Certified bond orders and spin correlations of 2,6-naphthoquinodimethane in the Hubbard model

The molecule is C₁₂H₁₀, with the SMILES C=C1C=CC2=CC(=C)C=CC2=C1. Its 12 carbons, numbered in that order, have one π orbital each, and the 13 bonds are 1–2–…–8, 9–10–11–12, 2–12, 5–11 and 7–9. The Hamiltonian is H = −t Σ hᵢⱼ + U Σ nᵢ↑nᵢ↓, where hᵢⱼ = Σσ (c†ᵢσ cⱼσ + h.c.) hops along a bond. Here t = 1 and U = 1, so energies are in units of t.

Consider the lowest state of this finite lattice model with 12 π electrons and total spin S = Sᶻ = 0, or the equal mixture if there are several. We bound its expectation values of 12 local operators X, such as h₃₄, n₁↑n₁↓ and S₃·S₄. A bond's order is ⟨hᵢⱼ⟩/2.

Bounds are rounded outwards (lower ones down, upper ones up). Ratios and percentages come from the printed numbers.

The Hückel levels are ±2.358, ±1.852, ±1.329, ±1.311, ±0.700 and ±0.188, so 12 free electrons close a shell below a gap of 0.376. Atom by atom, the frontier orbitals are (0.54, 0.10, −0.19, −0.14, 0.16, 0.33, −0.10, −0.54, 0.19, 0.14, −0.16, −0.33) at −0.188 and (0.54, −0.10, −0.19, 0.14, 0.16, −0.33, −0.10, 0.54, −0.19, 0.14, 0.16, −0.33) at 0.188. A Lanczos vector of spin 0 over 853,776 determinants shows that the lowest singlet has ⟨H⟩ ≤ −12.7318, against −12.4850 for the best determinant found, a correlation energy of 0.2468. So that singlet's ⟨X⟩ lies between the least and greatest values over all moments that obey its ceiling on ⟨H⟩, make ⟨A†B⟩ a positive semidefinite matrix, and have ⟨A†Z⟩ = 0 for Z = Σnᵢ − 12 and the total Sᶻ and S⁺. They are also invariant under spin rotations, particle–hole conjugation and the symmetry (1↔8, 2↔7, 3↔9, 4↔10, 5↔11, 6↔12). A and B run over 1, cᵢσ, nᵢ, nᵢ↑nᵢ↓, cᵢ↑cᵢ↓ and the spins Sᵢ and the families below, together with adjoints, spin-rotated images and i ↔ j.

level | added | moments | ⟨H⟩ ≥ | room under the ceiling | room/correlation energy | seconds for all X
1 | nᵢ↓cᵢ↑ on the 12 atoms | 222 | −12.9652 | 0.2334 | 95% | 2.0
2 | Sᶻᵢcⱼ↑ + S⁻ᵢcⱼ↓ on the 13 bonds | 427 | −12.8532 | 0.1214 | 49% | 6.6
3 | Sᶻᵢcₖ↑ + S⁻ᵢcₖ↓ on the 18 pairs i, k two bonds apart; c†ⱼ↓cᵢ↑cᵢ↓ on the 13 bonds; c†ᵢσ cⱼσ′ and cᵢσ cⱼσ′ on the 13 bonds | 1689 | −12.7794 | 0.0476 | 19% | 100
4 | stationarity conditions, ⟨[H, A†B]⟩ = 0, true of any eigenstate, for A and B of the form cᵢ↑ or nᵢ↓cᵢ↑ | 1727 | −12.7784 | 0.0466 | 19% | 110

Each end of each interval on ⟨X⟩ has its own verified certificate.

X | free electrons | level 1 | level 2 | level 3 | level 4 | symmetry-averaged trial state
h₁₂ | 1.442 | [0.86, 1.69] | [1.00, 1.62] | [1.142, 1.537] | [1.238, 1.455] | 1.375
h₂₃ | 0.911 | [0.52, 1.31] | [0.64, 1.21] | [0.743, 1.102] | [0.860, 0.985] | 0.916
h₂,₁₂ | 0.995 | [0.59, 1.41] | [0.71, 1.31] | [0.822, 1.204] | [0.931, 1.099] | 1.009
h₃₄ | 1.610 | [1.14, 1.79] | [1.29, 1.74] | [1.416, 1.682] | [1.484, 1.609] | 1.571
h₄₅ | 0.958 | [0.57, 1.37] | [0.68, 1.26] | [0.777, 1.138] | [0.898, 1.025] | 0.957
h₅,₁₁ | 0.894 | [0.35, 1.41] | [0.51, 1.28] | [0.656, 1.138] | [0.824, 0.984] | 0.906
h₃₄ − h₅,₁₁ | 0.716 | [0.06, 1.20] | [0.23, 1.05] | [0.409, 0.914] | [0.542, 0.753] | 0.665
n₁↑n₁↓ | 0.250 | [0.03, 0.28] | [0.080, 0.236] | [0.111, 0.213] | [0.126, 0.204] | 0.171
n₅↑n₅↓ | 0.250 | [0.125, 0.308] | [0.163, 0.273] | [0.185, 0.252] | [0.203, 0.239] | 0.222
S₁·S₁₂ | 0.000 | [−0.63, 0.63] | [−0.42, 0.57] | [−0.039, 0.089] | [−0.037, 0.087] | 0.034
S₃·S₄ | −0.243 | [−0.58, 0.58] | [−0.41, −0.18] | [−0.362, −0.228] | [−0.328, −0.260] | −0.294
S₅·S₁₁ | −0.075 | [−0.57, 0.57] | [−0.25, 0.03] | [−0.177, −0.019] | [−0.160, −0.034] | −0.091

Level 1 proves that bond 3–4 has a higher order than 5–11. Level 2 proves that the interaction lowers ⟨n₁↑n₁↓⟩. Level 4 proves that the interaction lowers ⟨S₃·S₄⟩ and that the interaction lowers ⟨n₅↑n₅↓⟩. No level proves that the spins on atoms 1 and 12 are ferromagnetically correlated, as in the trial state. Subtracting level 4's intervals of h₃₄ and h₅,₁₁ would give [0.500, 0.785], 1.35 times as wide as bounding the difference itself. Stationarity narrows the intervals by 3% for S₁·S₁₂ up to 67% for h₅,₁₁.

A worse trial state raises the ceiling. At level 3 the interval for h₅,₁₁ then grows like this:

ceiling raised by | room | interval | width/√room
0 | 0.0476 | [0.656, 1.138] | 2.2
0.05 | 0.0976 | [0.544, 1.232] | 2.2
0.1 | 0.1476 | [0.457, 1.302] | 2.2
0.7 | 0.7476 | [−0.148, 1.696] | 2.1

From the first row to the third, the width goes as the room to the power 0.50, near the ½ expected if the least energy at fixed ⟨X⟩ is quadratic in ⟨X⟩.